Branching on symmetry in a 2-RDM bound: 8 electrons in 6 orbitals of cis-diazene

cis-diazene (H₂N₂, SMILES [H]/N=N\[H], with its heavy atoms numbered from the left). Bond lengths in Å: N2–N3 1.20; N3–H4 1.04. We keep 8 electrons in 6 atom-centred combinations of RHF/cc-pVDZ orbitals, and freeze the other 8. They are 1 = sp(N3→H4), 2 = s(H4), 3 = sp(N2), 4 = sp(N3), 5 = p(N2), 6 = p(N3).

H = Σ h_pq E_pq + ½ Σ (pq|rs)(E_pq E_rs − δ_qr E_ps), where E_pq = a_p†a_q + b_p†b_q, and a and b annihilate up and down electrons. Our bounds are for this finite model, defined by these rounded integrals, with h_pq = h_qp, (pq|rs) = (qp|rs) = (rs|pq) and all others zero. Repulsion integrals under 3 were replaced by their mean field. All energies are in millihartree.
h11 = −4195, h22 = −2786, h33 = −3460, h44 = −3915, h55 = −3408, h66 = −3885, h12 = −385, h13 = 86, h14 = −116, h23 = −8, h24 = −142, h34 = −54, h56 = −92
(11|11) = 957, (11|22) = 524, (11|33) = 321, (11|44) = 652, (11|55) = 364, (11|66) = 717, (22|22) = 773, (22|33) = 224, (22|44) = 368, (22|55) = 253, (22|66) = 401, (33|33) = 794, (33|44) = 314, (33|55) = 649, (33|66) = 338, (44|44) = 778, (44|55) = 339, (44|66) = 644, (55|55) = 726, (55|66) = 385, (66|66) = 726
(12|12) = 18, (13|13) = 3, (14|14) = 54, (16|16) = 70, (24|24) = 9, (26|26) = 5, (35|35) = 77, (46|46) = 77, (56|56) = 7
(11|12) = 5, (11|13) = 15, (11|14) = 45, (11|23) = −9, (11|24) = 3, (11|34) = 9, (11|56) = −19, (22|12) = 36, (22|13) = 5, (22|14) = 31, (22|23) = −11, (22|24) = −36, (22|34) = 7, (22|56) = −4, (33|12) = −6, (33|14) = −25, (33|23) = 4, (33|24) = 9, (33|34) = −7, (33|56) = −19, (44|12) = −22, (44|13) = 11, (44|14) = 15, (44|23) = −5, (44|24) = 30, (44|34) = −6, (44|56) = −19, (55|12) = −4, (55|13) = −5, (55|14) = −23, (55|24) = 6, (55|56) = −13, (66|12) = −13, (66|13) = 6, (66|14) = 17, (66|23) = −6, (66|24) = 16, (66|56) = −13
(12|14) = 6, (12|24) = −4, (13|14) = 6, (13|56) = −3, (14|24) = −7, (14|56) = −6, (15|16) = −6, (15|35) = −4, (15|46) = −6, (16|26) = 3, (16|45) = −6, (16|46) = 35, (25|35) = 3, (26|46) = 6, (35|36) = −8, (35|45) = −5, (35|46) = 8, (36|46) = −3, (45|46) = −8

We want a narrow window on the energy E of the lowest singlet. Does symmetry help more than further positivity conditions? The variational 2-RDM (two-electron reduced density matrix) lower bound, or bootstrap, is a semidefinite program. Its unknowns are the one- and two-body moments (expectation values), and it minimizes ⟨H⟩ under conditions that the true state meets. The moments that it finds, the minimizer, need not be those of any state. They can be taken real, and averaged over spin rotations and the changes of orbitals' signs that leave H unchanged. We start with the sum rules ⟨N⟩ = 8, ⟨E_pq N⟩ = 8⟨E_pq⟩ and ⟨S²⟩ = 0, and with ⟨O†O⟩ ≥ 0 for every O that removes two electrons (the P condition), adds two (Q) or moves one (G). Our plan from the start is to branch on a symmetry. In the first step we compare that with some cheap conditions, and then we set a target for the gap. At each later step we try further conditions, going on to larger ones, up to a limit, if none gains much. We shortlist them by their results, and from that list keep the cheapest that meets the target, or else the cheapest that gains at least three quarters as much as the best.

For orbital 1, say, α1 = a1†a1, β1 = b1†b1, α1′ = 1 − α1, n1 = E11, m1 = 2 − n1, q1 = n1 − 1, S1 is its spin, and s1 projects on single occupation. A configuration lists the number of electrons in each orbital. The upper bound comes from a trial state, here the lowest singlet eigenvector, at −17727.183. Its main configurations, with their weights rounded down, are 112211 38.5%, 202211 20.6%, 112202 8.6%, 022211 7.8%, 112220 7.6%, 202220 5.2%. Numbers are computed in floating point unless they are called proved. Proved bounds are rounded outwards. Unproved energies and gains can be off by 1 in their last digit, as we round them so that they add up. Working uses the printed numbers, an expectation value given without working uses the unrounded moments, and a 0 may be a small number rounded.

Step 1. P, Q and G give −17730.131, which leaves a gap of 2.948. We show a few of the moments, rounded, in units of 10⁻⁴. We mostly pick ones that differ a lot from the trial state's, or that a test below depends on.
moment | meaning | trial state | minimizer
s1 | sp(N3→H4) singly occupied | 5630 | 5684
s2 | s(H4) singly occupied | 5748 | 5806
S1·S5 | spin correlation of sp(N3→H4) and p(N2) | −173 | −297
S1·S6 | spin correlation of sp(N3→H4) and p(N3) | 163 | 285
S2·S6 | spin correlation of s(H4) and p(N3) | −166 | −291
E13 | an electron from sp(N2) to sp(N3→H4) | −1633 | −1650
E64² | a pair from sp(N3) to p(N3) | −280 | −335
Against the trial state, the minimizer changes the terms of H that move no electrons by −4.18. Among the others, it saves most on moving a pair from sp(N3) to p(N3) (−0.42), then an electron from sp(N2) to sp(N3→H4) (−0.42), then a pair from sp(N3) to sp(N3→H4) (−0.28).

To find the numbered tests, we scan thousands of simple inequalities at the minimizer, and pick a few that it breaks, favouring short ones with a large estimated gain.

(1) X = q1 + q2, the electrons in sp(N3→H4) and s(H4) less 2, takes integer values, so X² ≥ X.
⟨X⟩ = ⟨q1 + q2⟩ = 2097 + (−1715) = 382
⟨X²⟩ = ⟨2 − s1 − s2 + 2 q1q2⟩ = 20000 − 5684 − 5806 + 2(−4067) = 376
⟨½X(X − 1)⟩ = ½(376) − ½(382) = −3, which is impossible. The trial state gives 11.2. Mixing in 3/14.2 ≈ 21% of the trial state would repair it, so alone it can close at most that much of the gap.

Erdahl's T1 condition is ⟨O†O + OO†⟩ ≥ 0 for any sum O of products of three annihilators. The three-body terms cancel. T2 is like T1, but for products of a creator followed by two annihilators. T2′ extends T2 by letting each of its two squares add its own single annihilators, on any of the same orbitals, to O. Braces limit O to some orbitals. Three sets in braces give the orbitals for each of O's three factors. Doublet or quartet limits O to that spin.
A condition's cost is its number of Lagrange multipliers: one for an equation or inequality, and r(r + 1)/2 for each spin block with r rows, which makes 2034 for P, Q and G. Its least eigenvalue is that of its matrix at the current minimizer, in the moments' units, with a row for each distinct product of operators. Its gain is the rise in the bound when we add it and solve again.
To search for good orbitals for a type of condition, we estimate the gains of many choices, solve with up to three of the most promising, and list the best. Other candidates may just take the orbitals of a numbered test. In all we solve with 9 conditions, and list 4.
condition | cost | least eigenvalue | gain
(1) alone | 1 | – | 0.012
T1 on {2}{1,2}{5,6} | 24 | −6.7 | 0.014
quartet T2 on {1,2,6} | 45 | −2.1 | 0.022
T2′ on {1,2} | 81 | 3.8 | 0.000

Now consider symmetry. Every term of H changes the number of electrons in {5,6} by an even amount, so an eigenstate can be taken to have a definite parity there, which is that of the number of singly occupied orbitals.
{5,6} is even in the trial state, which requires −s5 + s6 = 0. The minimizer has ⟨−s5 + s6⟩ = −6977 + 6971 = −6, which shows that it mixes in the other parity.

We can ask that a few orbitals have a positive reduced density matrix, with only the electron numbers and spins that the other orbitals can complete. Its higher moments are new unknowns, shared with any other condition on those orbitals.
We can add the density matrix of such a set with both parities, or branch: solve once with only its even states and once with only its odd ones, and take the lower of the two bounds.
orbitals | both parities | even | odd | gain
{5,6} | −17730.131 | −17729.765 | −17490.773 | 0.366
As planned, we branch on {5,6}, which gains more than the best of the conditions above, though we put a low cap on their cost. Adding all of T1 instead would gain 1.441 at a cost of 2695. The odd branch is already above the trial state, so only the even one needs more work, and its gap is 2.582. We set a target of 0.3. From now on, a density matrix keeps only the states that can occur in that branch.

Step 2.
moment | meaning | trial state | minimizer
S1·S6 | spin correlation of sp(N3→H4) and p(N3) | 163 | 262
S2·S5 | spin correlation of s(H4) and p(N2) | 155 | 254
S5·S6 | spin correlation of p(N2) and p(N3) | −5201 | −5215
E13 | an electron from sp(N2) to sp(N3→H4) | −1633 | −1646
E64² | a pair from sp(N3) to p(N3) | −280 | −326

The negative eigenvalues of the whole T1 matrix, over spin orbitals, add up to −226 in those units, with most weight on products of the orbitals 126 (13%), 125 (11%), 122 (11%) and 566 (5%). Those of T2 add up to −2083, led by 6†12 (4%), 5†12 (3%), 5†26 (3%) and 1†12 (3%).

(2) This tests the amplitude for moving two electrons from sp(N3→H4) and p(N2) to s(H4) and p(N3) with the T2 operators u = b6†a5a6, v = b1†a1a5 and w = b1†a2a6, writing (u,v) for ⟨u†v + vu†⟩.
(u,u) = ⟨α5α6β6′ + α5′α6′β6⟩ = ⟨½ s6 + ⅔ S5·S6⟩ = ½(6967) + ⅔(−5215) ≈ 6.8
(v,v) = ⟨α1β1′α5 + α1′β1α5′⟩ = ⟨½ s1 + ⅔ S1·S5⟩ = ½(5673) + ⅔(−270) = 2656.5
(w,w) = ⟨β1′α2α6 + β1α2′α6′⟩ = ⟨¼ − ¼ q1q2 − ¼ q1q6 + ¼ q2q6 + ⅓ S1·S2 + ⅓ S1·S6 + ⅓ S2·S6⟩ = 2500 − ¼(−4073) − ¼(−303) + ¼(237) + ⅓(−4158) + ⅓(262) + ⅓(−265) ≈ 2266
(u,v) = ⟨a1†b6†b1a6⟩ = ⟨−⅔ S1·S6⟩ = −⅔(262) ≈ −175
(u,w) = ⟨−a2†b6†b1a5⟩ = ⟨−⅙ E21E65 − ⅓ E61E25⟩ = −⅙(9132) − ⅓(−4252) ≈ −105
(v,w) = ⟨a2†a6†a5a1⟩ = ⟨⅙ E21E65 − ⅙ E61E25⟩ = ⅙(9132) − ⅙(−4252) ≈ 2231
For O = 20u + 3v − 2w, (O,O) = 400(6.8) + 9(2656.5) + 4(2266) + 120(−175) − 80(−105) − 12(2231) = −3679.5, which is impossible. The trial state gives 2357. So alone it can close at most 3679.5/6036.5 ≈ 61% of the gap.

A density matrix has a row for each allowed state. Higher moments are chosen to make the least eigenvalue as large as possible, even where kept conditions share them.
We solve with 19 conditions, and list 10.
condition | cost | least eigenvalue | gain
(2) alone | 1 | – | 0.134
T1 on {2}{1,2}{5,6} | 24 | −5.1 | 0.020
doublet T2 on {5,6}†{2}{1,3} | 36 | −9.6 | 0.128
quartet T2 on {1,2,6} | 45 | −3.4 | 0.039
quartet T1 on {1,2,3,4,5} | 55 | 4.3 | 0.000
quartet T2 on {2,5,6}†{5,6}{1,2,6} | 120 | −12 | 0.251
density matrices of {1,2,5} and {1,2,6} | 160 | −2.1 | 0.963
quartet T1 | 210 | 0.60 | 0.000
T1 on {1,2,3,4} | 220 | −9.1 | 0.248
quartet T2 on {1,2,3,6}†{1,5,6}{2,5,6} | 300 | −15 | 0.542
We keep the density matrices of {1,2,5} and {1,2,6}, and the gap falls to 1.619.

Step 3. The unit is now 10⁻⁵.
moment | meaning | trial state | minimizer
S1·S6 | spin correlation of sp(N3→H4) and p(N3) | 1627 | 1923
S2·S5 | spin correlation of s(H4) and p(N2) | 1551 | 1863
S5·S6 | spin correlation of p(N2) and p(N3) | −52010 | −52039
E13 | an electron from sp(N2) to sp(N3→H4) | −16327 | −16527
E61² | a pair from sp(N3→H4) to p(N3) | −629 | −1068

The negative eigenvalues of T1 add up to −2279, led by 126 (9%), 125 (8%), 122 (5%) and 112 (5%). Those of T2 add up to −14656, led by 6†12 (4%), 5†26 (3%), 5†12 (3%) and 1†26 (3%).

(3) This tests the amplitude for moving an electron from sp(N2) to sp(N3) with the T2 operators u = b6†a5a6, v = b1†a1a5, w = b3†a4a5 and x = b4†a3a5.
(u,u) = ⟨α5α6β6′ + α5′α6′β6⟩ = ⟨½ s6 + ⅔ S5·S6⟩ = 52
(v,v) = ⟨α1β1′α5 + α1′β1α5′⟩ = ⟨½ s1 + ⅔ S1·S5⟩ = 26920
(w,w) = ⟨β3′α4α5 + β3α4′α5′⟩ = ⟨¼ m3 + ¼ m4 − ¼ m3m4 + ¼ m3q5 − ¼ m4q5 + ⅓ S3·S4 + ⅓ S3·S5 + ⅓ S4·S5⟩ = 1312
(x,x) = ⟨α3β4′α5 + α3′β4α5′⟩ = ⟨¼ m3 + ¼ m4 − ¼ m3m4 − ¼ m3q5 + ¼ m4q5 + ⅓ S3·S4 + ⅓ S3·S5 + ⅓ S4·S5⟩ = 957
(u,v) = ⟨a1†b6†b1a6⟩ = ⟨−⅔ S1·S6⟩ = −1282
(u,w) = ⟨a4†b6†b3a6⟩ = ⟨⅙ E43 + ⅙ E43q6 + ⅓ E63E46⟩ = −57
(u,x) = ⟨a6†b4†b6a3⟩ = ⟨⅙ E43 + ⅙ E43q6 + ⅓ E63E46⟩ = −57
(v,w) = ⟨−a4†b1†b3a1⟩ = ⟨−⅙ E43 − ⅙ E43q1 − ⅓ E13E41⟩ = −119
(v,x) = ⟨−a1†b4†b1a3⟩ = ⟨−⅙ E43 − ⅙ E43q1 − ⅓ E13E41⟩ = −119
(w,x) = ⟨−a4†b4†b3a3⟩ = ⟨−½ E43²⟩ = −128
For O = 20u + v + w + x, (O,O) = 400(52) + 26920 + 1312 + 957 + 40(−1282) + 40(−57) + 40(−57) + 2(−119) + 2(−119) + 2(−128) = −6583, which is impossible. The trial state gives 11823.

A triangle inequality says that the probabilities of an occupation pattern on three spin orbitals and of its opposite have a nonnegative sum.
We solve with 17 conditions, and list 11.
condition | cost | least eigenvalue | gain
(3) with any coefficients | 10 | −17 | 0.018
T2 on {1,2} | 39 | 105 | 0.000
T1 on {1,2}{1,2}{2,5,6} | 58 | −136 | 0.039
density matrices of {1,2,4}, {1,5,6} and {2,5,6} | 157 | −31 | 0.545
quartet T1 | 210 | 5.6 | 0.000
T1 on {1,2,3,4} | 220 | −45 | 0.062
quartet T2 on {1,2,3,6}†{1,5,6}{2,5,6} | 300 | −89 | 0.115
doublet T2 on {5,6}†{5,6}{1,2,4} | 300 | −242 | 0.171
quartet T2 on {1,2,4,6}†{1,5,6}{2,5,6} | 300 | −98 | 0.149
all triangle inequalities | 440 | 43 | 0.000
T2 on {5,6}†{5,6}{1,2,3,4} | 664 | −248 | 0.261
We keep the density matrices of {1,2,4}, {1,5,6} and {2,5,6}, and the gap falls to 1.074.

Step 4. The unit is now 10⁻⁴.
moment | meaning | trial state | minimizer
m3 | holes in sp(N2) | 395 | 410
q5 | excess electrons in p(N2) | 52 | 62
S2·S3 | spin correlation of s(H4) and sp(N2) | −177 | −186
E13 | an electron from sp(N2) to sp(N3→H4) | −1633 | −1653
E14 | an electron from sp(N3) to sp(N3→H4) | −27 | −20
Against the trial state, the minimizer changes the terms of H that move no electrons by −0.74. Among the others, it saves most on moving an electron from sp(N2) to sp(N3→H4) (−0.47), then an electron from sp(N3) to sp(N3→H4) (−0.34), then a pair from sp(N3) to sp(N3→H4) (−0.18).

The negative eigenvalues of T1 add up to −114, led by 566 (8%), 556 (5%), 115 (5%) and 126 (5%). Those of T2 add up to −882, led by 6†12 (3%), 1†26 (3%), 5†56 (3%) and 2†15 (3%).

We solve with 19 conditions, and list 10.
condition | cost | least eigenvalue | gain
T2 on {1,2} | 39 | 9.9 | 0.000
quartet T1 | 210 | 2.3 | 0.000
quartet T2 on {1,2,3,4} | 300 | −3.9 | 0.106
doublet T2 on {5,6}†{5,6}{1,2,3,4} | 528 | −7.4 | 0.027
T2 on {5,6}†{5,6}{1,2,3,4} | 664 | −7.4 | 0.075
T1 on {1,2,4,5,6} | 875 | −5.4 | 0.030
T2 on {1,2,3,4}†{2,4}{1,2,3,4} | 1386 | −4.0 | 0.075
T1 on {1,2,5,6}{1,2,5,6}{2,3,4,5,6} | 1514 | −7.0 | 0.062
all of T1 | 2695 | −15 | 0.210
quartet T2 on {1,2,3,4,6}†{1,3,4,5,6}{2,3,4,5,6} | 2850 | −12 | 0.477
We keep quartet T2 on {1,2,3,4,6}†{1,3,4,5,6}{2,3,4,5,6}, and the gap falls to 0.597.

Step 5.
moment | meaning | trial state | minimizer
q5 | excess electrons in p(N2) | 52 | 60
q1q5 | excess electrons in sp(N3→H4) times excess electrons in p(N2) | 286 | 306
q1q6 | excess electrons in sp(N3→H4) times excess electrons in p(N3) | −276 | −299
E13 | an electron from sp(N2) to sp(N3→H4) | −1633 | −1645
E14 | an electron from sp(N3) to sp(N3→H4) | −27 | −25

The negative eigenvalues of T1 add up to −11, led by 122 (29%), 112 (18%), 266 (10%) and 124 (9%). Those of T2 add up to −202, led by 5†66 (4%), 6†55 (4%), 3†12 (4%) and 5†26 (4%).

condition | cost | least eigenvalue | gain
quartet T1 | 210 | 0.93 | 0.000
all triangle inequalities | 440 | 5.8 | 0.000
quartet T2 on {1,3,4,5,6}†{1,3,4,5,6}{2,3,4,5,6} | 2850 | −4.6 | 0.206
doublet T2 on {1,4,5,6}†{1,2,5,6}{1,2,4,5,6} | 4656 | −1.2 | 0.010
We keep quartet T2 on {1,3,4,5,6}†{1,3,4,5,6}{2,3,4,5,6}, and the gap falls to 0.391.

Step 6.
moment | meaning | trial state | minimizer
S1·S5 | spin correlation of sp(N3→H4) and p(N2) | −173 | −166
S1·S6 | spin correlation of sp(N3→H4) and p(N3) | 163 | 157
S2·S5 | spin correlation of s(H4) and p(N2) | 155 | 149
E13 | an electron from sp(N2) to sp(N3→H4) | −1633 | −1643
E14 | an electron from sp(N3) to sp(N3→H4) | −27 | −25

The negative eigenvalues of T1 add up to −6, led by 122 (17%), 266 (16%), 112 (10%) and 123 (10%). Those of T2 add up to −89, led by 5†66 (6%), 6†55 (6%), 5†56 (5%) and 6†56 (4%).

We solve with 6 conditions, and list 5.
condition | cost | least eigenvalue | gain
density matrix of {1,2,5,6} | 161 | −0.37 | 0.154
quartet T1 | 210 | 0.52 | 0.000
all of T1 | 2695 | −2.3 | 0.038
quartet T2 | 4095 | −1.1 | 0.043
doublet T2 on {1,4,5,6}†{1,2,5,6}{1,2,4,5,6} | 4656 | 0.54 | 0.000
We keep the density matrix of {1,2,5,6}, and the gap falls to 0.237.

That meets the target. Without branching, the same additions and the density matrix of {5,6} with both parities would leave 0.296. For comparison, the even branch would leave 1.399 with all of T1 at a cost of 2695, or 0.037 with all of T2′ at a cost of 30201.

For the conditions that we kept, the Lagrange multipliers write H as a constant plus terms with nonnegative expectation values (a sum-of-squares certificate, too long to print). Rounding them and the trial state, checking in exact arithmetic and rounding the result outwards proves that the odd branch is at least −17490.774, and that −17727.420 ≤ E ≤ −17727.183.
Evaluating the certificate in the trial state shows where the remaining gap is, rounded so as to add up: 0.010 in P, 0.050 in Q, 0.062 in G, 0.002 in the density matrices of {1,2,5} and {1,2,6}, 0.005 in the density matrices of {1,2,4}, {1,5,6} and {2,5,6}, 0.044 in quartet T2 on {1,2,3,4,6}†{1,3,4,5,6}{2,3,4,5,6}, 0.031 in quartet T2 on {1,3,4,5,6}†{1,3,4,5,6}{2,3,4,5,6} and 0.033 in the density matrix of {1,2,5,6}. The other condition has under 0.001.